A lower bound worked in full for thiophosgene (CSCl₂) with C–S at 3.2 Å, (4e, 4o)

The model geometry is planar C2v, with these bond lengths in Å: each C–Cl 1.73; C–S 1.60. Angle: Cl1–C–Cl2 111°. From there C–S is set to 3.2 Å, the pieces moving rigidly. H is the Coulomb Hamiltonian of 4 electrons in the 4 natural orbitals of a ¹A₁ CASSCF/def2-SVP solution, with 26 inner orbitals (12 a₁, 2 a₂, 3 b₁, 9 b₂) kept full.

Orbitals (C2v labels; main atomic weights):
1 (a₁): σ(C–S); S 3p 50%, C 2p 28%
2 (b₁): π(C–S); S 3p 52%, C 2p 43%
3 (b₁): π*(C–S); S 3p 48%, C 2p 46%
4 (a₁): σ*(C–S); S 3p 50%, C 2p 26%

With E_pq = Σ_σ a†_pσ a_qσ, and leaving out the constant energy of the nuclei and inner orbitals, H = Σ h_pq E_pq + ½ Σ (pq|rs)(E_pq E_rs − δ_qr E_ps). The integrals below, rounded to whole millihartrees (mEh), define this finite model, whose lower bounds say nothing about the continuum. Those not related to them by permutation symmetry are zero.
h₁₁ = −1338, h₂₂ = −1208, h₃₃ = −1196, h₄₄ = −1274, h₁₄ = 64, h₂₃ = 11
(11|11) = 361, (22|22) = 331, (33|33) = 338, (44|44) = 369, (11|22) = 312, (11|33) = 314, (11|44) = 363, (22|33) = 334, (22|44) = 319, (33|44) = 321
(12|12) = 21, (13|13) = 19, (14|14) = 170, (23|23) = 179, (24|24) = 21, (34|34) = 23
(11|14) = −28, (11|23) = 15, (12|13) = 7, (12|24) = −7, (12|34) = −22, (13|24) = −20, (13|34) = −8, (14|22) = −14, (14|23) = −145, (14|33) = −23, (14|44) = −22, (22|23) = 9, (23|33) = 20, (23|44) = 12, (24|34) = 7

Enclose its lowest singlet energy E by a trial state and a certificate short enough to check.

Energy bounds are rounded outwards (lower ones down, upper ones up), and floors on eigenvalues and the certificate's constant are rounded down. Gaps come from the printed energies.

The determinant Φ with occupations |2200⟩ has E₀ = 2h₁₁ + 2h₂₂ + (11|11) + (22|22) + 4(11|22) − 2(12|12) = −3194. These orthogonal functions have its spin:
E₄₂²Φ/2, with coupling to Φ (24|24) = 21, lies −2h₂₂ + 2h₄₄ − (22|22) + (44|44) − 4(11|22) + 4(11|44) + 2(12|12) − 2(14|14) = −188 above it
E₃₂E₄₁Φ, with squared norm 4 and coupling to Φ −2(13|24) + 4(14|23) = −540
E₃₁²E₄₂²Φ/4, with coupling to Φ 0
E₃₂²Φ/2, with coupling to Φ (23|23) = 179
E₄₁²Φ/2, with coupling to Φ (14|14) = 170
On Φ and these, H − E₀ has the lower triangle [0; 21, −188; −540, 84, 1792; 0, 19, −540, 199; 179, 23, −536, 170, 43; 170, 21, −536, 179, 0, 164]. The coefficients 1, −0.03, 0.03, 0.57, −0.84, −0.59 give E ≤ −3194 − 636.0171/2.3831 ≤ −3460.88. Full CI, which is numerically exact, gives E ≤ −3497.536, so the correlation energy E₀ − E is 303.536 mEh.

On 4 electrons, H is a sum over pairs of K = (h + h′)/3 + v, where h and h′ act on the pair's two electrons and v is their repulsion. A singlet has on average 3 singlet and 3 triplet pairs. Each costs at least K's lowest eigenvalue for its spin (the D condition). The normalized pair 11 has 2×(−1338)/3 + 361 = −531.0, and 12 has (−1338 − 1208)/3 + 312 ± 21. Here are K's blocks, as rounded lower triangles, each with a floor on its eigenvalues that was proved by exact elimination.
Singlet 11, 14, 22, 23, 33, 44: [−531.0; −9.4, −337.7; 21.0, −9.9, −474.3; 9.9, −42.0, 17.9, −288.3; 19.0, −11.3, 179.0, 33.5, −459.3; 170.0, −0.9, 21.0, 9.9, 23.0, −480.3] ≥ −677.9
Singlet 12, 13, 24, 34: [−515.7; 25.7, −511.7; 0.3, −167.0, −487.3; −165.0, −9.7, 22.7, −479.3] ≥ −685.2
Triplet 12, 13, 24, 34: [−557.7; 11.7, −549.7; −14.3, 123.0, −529.3; 125.0, −6.3, 8.7, −525.3] ≥ −686.2
Triplet 14, 23: [−677.7; −2.0, −646.3] ≥ −677.9
So E ≥ −3×685.2 − 3×686.2 = −4114.2, a gap of 203% of the correlation energy.

Holes give the Q condition. The full shell has the Fock elements F₁₁ = −1338 + 361 + 2×312 − 21 + 2×314 − 19 + 2×363 − 170 = 791, F₂₂ = −1208 + 331 + 2×312 − 21 + 2×334 − 179 + 2×319 − 21 = 832, F₃₃ = −1196 + 338 + 2×314 − 19 + 2×334 − 179 + 2×321 − 23 = 859, F₄₄ = −1274 + 369 + 2×363 − 170 + 2×319 − 21 + 2×321 − 23 = 887, F₁₄ = −45 and F₂₃ = 80, and the energy tr(h + F) = −1647. Its 4 holes have −F for h and the same repulsion, and form 3 singlet and 3 triplet pairs.
Singlet 11, 14, 22, 23, 33, 44: [−166.3; −18.4, −26.3; 21.0, −9.9, −223.7; 9.9, −42.0, −25.0, −50.7; 19.0, −11.3, 179.0, −9.4, −234.7; 170.0, −9.9, 21.0, 9.9, 23.0, −222.3] ≥ −408.8
Singlet 12, 13, 24, 34: [−208.0; −4.7, −217.0; −6.0, −167.0, −233.0; −165.0, −16.0, −7.7, −238.0] ≥ −408.0
Triplet 12, 13, 24, 34: [−250.0; −18.7, −255.0; −8.0, 123.0, −275.0; 125.0, 0, −21.7, −284.0] ≥ −407.5
Triplet 14, 23: [−366.3; −2.0, −408.7] ≥ −408.8
So E ≥ −1647 − 3×408.8 − 3×408.8 = −4099.8, a gap of 198%.

Subtracting squares first does better. Let γ_pq = ⟨E_pq⟩ and Γ_pq,rs = Σ_στ ⟨a†_pσ a†_qτ a_sτ a_rσ⟩ = Γ_qp,sr = Γ_rs,pq in a real state, so that ⟨H⟩ = Σ h_pq γ_pq + ½ Σ (pr|qs) Γ_pq,rs. ‖B‖² is ⟨B†B⟩ summed over any spin components, P†_pq = a†_p↑a†_q↓ + a†_q↑a†_p↓ (one term if p = q), and σ_pq = a†_p σ a_q with Pauli's matrices.
s₁ = ‖E₁₄ − 0.78E₂₃ − 0.74E₃₂ + 0.66E₄₁‖² = 0.4356γ₁₁ + 0.5476γ₂₂ + 0.6084γ₃₃ + γ₄₄ + 1.4356Γ₁₄,₄₁ + 1.156Γ₂₃,₃₂ + 1.32Γ₁₁,₄₄ − 2.5096Γ₁₂,₄₃ − 2.5368Γ₁₃,₄₂ + 1.1544Γ₂₂,₃₃
s₂ = ‖P†₁₁ − 0.84P†₁₄ + 0.79P†₄₄‖² = 3.0353 − 1.7056γ₁₁ − 1.3297γ₄₄ + 3.0072γ₁₄ + 0.5Γ₁₁,₁₁ + 0.7056Γ₁₄,₁₄ + 0.7056Γ₁₄,₄₁ + 0.31205Γ₄₄,₄₄ − 1.68Γ₁₁,₁₄ + 0.79Γ₁₁,₄₄ − 1.3272Γ₁₄,₄₄
s₃ = ‖P†₂₂ − 0.78P†₂₃ + 0.65P†₃₃ + 0.21P†₁₁‖² = 2.6834 − 0.0441γ₁₁ − 1.6084γ₂₂ − 1.0309γ₃₃ + 2.574γ₂₃ + 0.02205Γ₁₁,₁₁ + 0.5Γ₂₂,₂₂ + 0.6084Γ₂₃,₂₃ + 0.6084Γ₂₃,₃₂ + 0.21125Γ₃₃,₃₃ + 0.21Γ₁₁,₂₂ − 0.3276Γ₁₁,₂₃ + 0.1365Γ₁₁,₃₃ − 1.56Γ₂₂,₂₃ + 0.65Γ₂₂,₃₃ − 1.014Γ₂₃,₃₃
s₄ = ‖P†₁₄ + 0.62P†₁₁ + 0.28P†₄₄‖² = 2.4628 − 1.3844γ₁₁ − 1.0784γ₄₄ − 1.8γ₁₄ + 0.1922Γ₁₁,₁₁ + Γ₁₄,₁₄ + Γ₁₄,₄₁ + 0.0392Γ₄₄,₄₄ + 1.24Γ₁₁,₁₄ + 0.1736Γ₁₁,₄₄ + 0.56Γ₁₄,₄₄
s₅ = ‖σ₁₁ − 0.98σ₂₂ − 0.57σ₄₄ + 0.55σ₃₃‖² = 3γ₁₁ + 2.8812γ₂₂ + 0.9075γ₃₃ + 0.9747γ₄₄ − 3Γ₁₁,₁₁ + 1.96Γ₁₂,₁₂ + 3.92Γ₁₂,₂₁ − 1.1Γ₁₃,₁₃ − 2.2Γ₁₃,₃₁ + 1.14Γ₁₄,₁₄ + 2.28Γ₁₄,₄₁ − 2.8812Γ₂₂,₂₂ + 1.078Γ₂₃,₂₃ + 2.156Γ₂₃,₃₂ − 1.1172Γ₂₄,₂₄ − 2.2344Γ₂₄,₄₂ − 0.9075Γ₃₃,₃₃ + 0.627Γ₃₄,₃₄ + 1.254Γ₃₄,₄₃ − 0.9747Γ₄₄,₄₄
s₆ = ‖P†₁₁ + 0.42P†₂₃ + 0.32P†₂₂ − 0.31P†₃₃‖² = 1.5513 − γ₁₁ − 0.2788γ₂₂ − 0.2725γ₃₃ − 0.0084γ₂₃ + 0.5Γ₁₁,₁₁ + 0.0512Γ₂₂,₂₂ + 0.1764Γ₂₃,₂₃ + 0.1764Γ₂₃,₃₂ + 0.04805Γ₃₃,₃₃ + 0.32Γ₁₁,₂₂ + 0.84Γ₁₁,₂₃ − 0.31Γ₁₁,₃₃ + 0.2688Γ₂₂,₂₃ − 0.0992Γ₂₂,₃₃ − 0.2604Γ₂₃,₃₃

In ⟨H⟩ − 97s₁ − 26.5s₂ − 18s₃ − 6.3s₄ − 0.8s₅ − s₆, these coefficients change:
constant: −3.0353×26.5 − 2.6834×18 − 2.4628×6.3 − 1.5513×1 ≥ −145.81
γ₁₁: −1338 − 0.4356×97 + 1.7056×26.5 + 0.0441×18 + 1.3844×6.3 − 3×0.8 + 1 ≈ −1326.94
γ₂₂: −1208 − 0.5476×97 + 1.6084×18 − 2.8812×0.8 + 0.2788×1 ≈ −1234.19
γ₃₃: −1196 − 0.6084×97 + 1.0309×18 − 0.9075×0.8 + 0.2725×1 ≈ −1236.91
γ₄₄: −1274 − 97 + 1.3297×26.5 + 1.0784×6.3 − 0.9747×0.8 ≈ −1329.75
γ₁₄: 128 − 3.0072×26.5 + 1.8×6.3 ≈ 59.65
γ₂₃: 22 − 2.574×18 + 0.0084×1 ≈ −24.32
Γ₁₁,₁₁: 180.5 − 0.5×26.5 − 0.02205×18 − 0.1922×6.3 + 3×0.8 − 0.5×1 ≈ 167.54
Γ₁₂,₁₂: 312 − 1.96×0.8 ≈ 310.43
Γ₁₂,₂₁: 21 − 3.92×0.8 ≈ 17.86
Γ₁₃,₁₃: 314 + 1.1×0.8 = 314.88
Γ₁₃,₃₁: 19 + 2.2×0.8 = 20.76
Γ₁₄,₁₄: 363 − 0.7056×26.5 − 6.3 − 1.14×0.8 ≈ 337.09
Γ₁₄,₄₁: 170 − 1.4356×97 − 0.7056×26.5 − 6.3 − 2.28×0.8 ≈ 3.92
Γ₂₂,₂₂: 165.5 − 0.5×18 + 2.8812×0.8 − 0.0512×1 ≈ 158.75
Γ₂₃,₂₃: 334 − 0.6084×18 − 1.078×0.8 − 0.1764×1 = 322.01
Γ₂₃,₃₂: 179 − 1.156×97 − 0.6084×18 − 2.156×0.8 − 0.1764×1 ≈ 54.02
Γ₂₄,₂₄: 319 + 1.1172×0.8 ≈ 319.89
Γ₂₄,₄₂: 21 + 2.2344×0.8 ≈ 22.79
Γ₃₃,₃₃: 169 − 0.21125×18 + 0.9075×0.8 − 0.04805×1 ≈ 165.88
Γ₃₄,₃₄: 321 − 0.627×0.8 ≈ 320.5
Γ₃₄,₄₃: 23 − 1.254×0.8 ≈ 22
Γ₄₄,₄₄: 184.5 − 0.31205×26.5 − 0.0392×6.3 + 0.9747×0.8 ≈ 176.76
Γ₁₁,₁₄: −56 + 1.68×26.5 − 1.24×6.3 ≈ −19.29
Γ₁₁,₂₂: 21 − 0.21×18 − 0.32×1 = 16.9
Γ₁₁,₂₃: 14 + 0.3276×18 − 0.84×1 ≈ 19.06
Γ₁₁,₃₃: 19 − 0.1365×18 + 0.31×1 ≈ 16.85
Γ₁₁,₄₄: 170 − 1.32×97 − 0.79×26.5 − 0.1736×6.3 ≈ 19.93
Γ₁₂,₄₃: −290 + 2.5096×97 ≈ −46.57
Γ₁₃,₄₂: −290 + 2.5368×97 ≈ −43.93
Γ₁₄,₄₄: −44 + 1.3272×26.5 − 0.56×6.3 ≈ −12.36
Γ₂₂,₂₃: 18 + 1.56×18 − 0.2688×1 ≈ 45.81
Γ₂₂,₃₃: 179 − 1.1544×97 − 0.65×18 + 0.0992×1 ≈ 55.42
Γ₂₃,₃₃: 40 + 1.014×18 + 0.2604×1 ≈ 58.51
Sharing each, unrounded, among its equal moments gives new integrals, and a new K.
Singlet 11, 14, 22, 23, 33, 44: [−549.54; 0.42, −544.55; 16.90, −9.90, −505.29; 13.48, −42.00, 26.66, −447.68; 16.85, −11.31, 55.42, 35.64, −492.86; 19.93, 5.32, 21.00, 9.90, 23.00, −532.97] ≥ −563.38
Singlet 12, 13, 24, 34: [−525.41; 17.95, −518.98; −11.06, −43.97, −511.97; −43.28, −21.06, 14.95, −513.06] ≥ −563.19
Triplet 12, 13, 24, 34: [−561.14; 3.95, −560.50; −2.94, −0.03, −557.54; 3.28, 5.06, 0.95, −557.05] ≥ −565.44
Triplet 14, 23: [−552.40; −2.00, −555.71] ≥ −556.66
So E ≥ −145.81 − 3×563.38 − 3×565.44 = −3532.27, a gap of 11%, and with the short trial state −3532.27 ≤ E ≤ −3460.88.

What each square buys, with the weights optimized afresh each time:
square | E ≥ with those up to it | E ≥ with all but it
s₁ | −3601.2 | −3999
s₂ | −3560.3 | −3587.6
s₃ | −3543.1 | −3557.9
s₄ | −3533.8 | −3539.1
s₅ | −3532.1 | −3533.8
s₆ | −3532.1 | −3532.1

A semidefinite program over all squares of aa, a†a† and a†a (DQG) certifies −3499.319 (a gap of 0.59%, in 0.03 s). Adding T1 and T2′, the sums of two squares of cubic operators whose three-electron terms cancel, gives −3497.576 (a gap of 0.013%, in 0.07 s).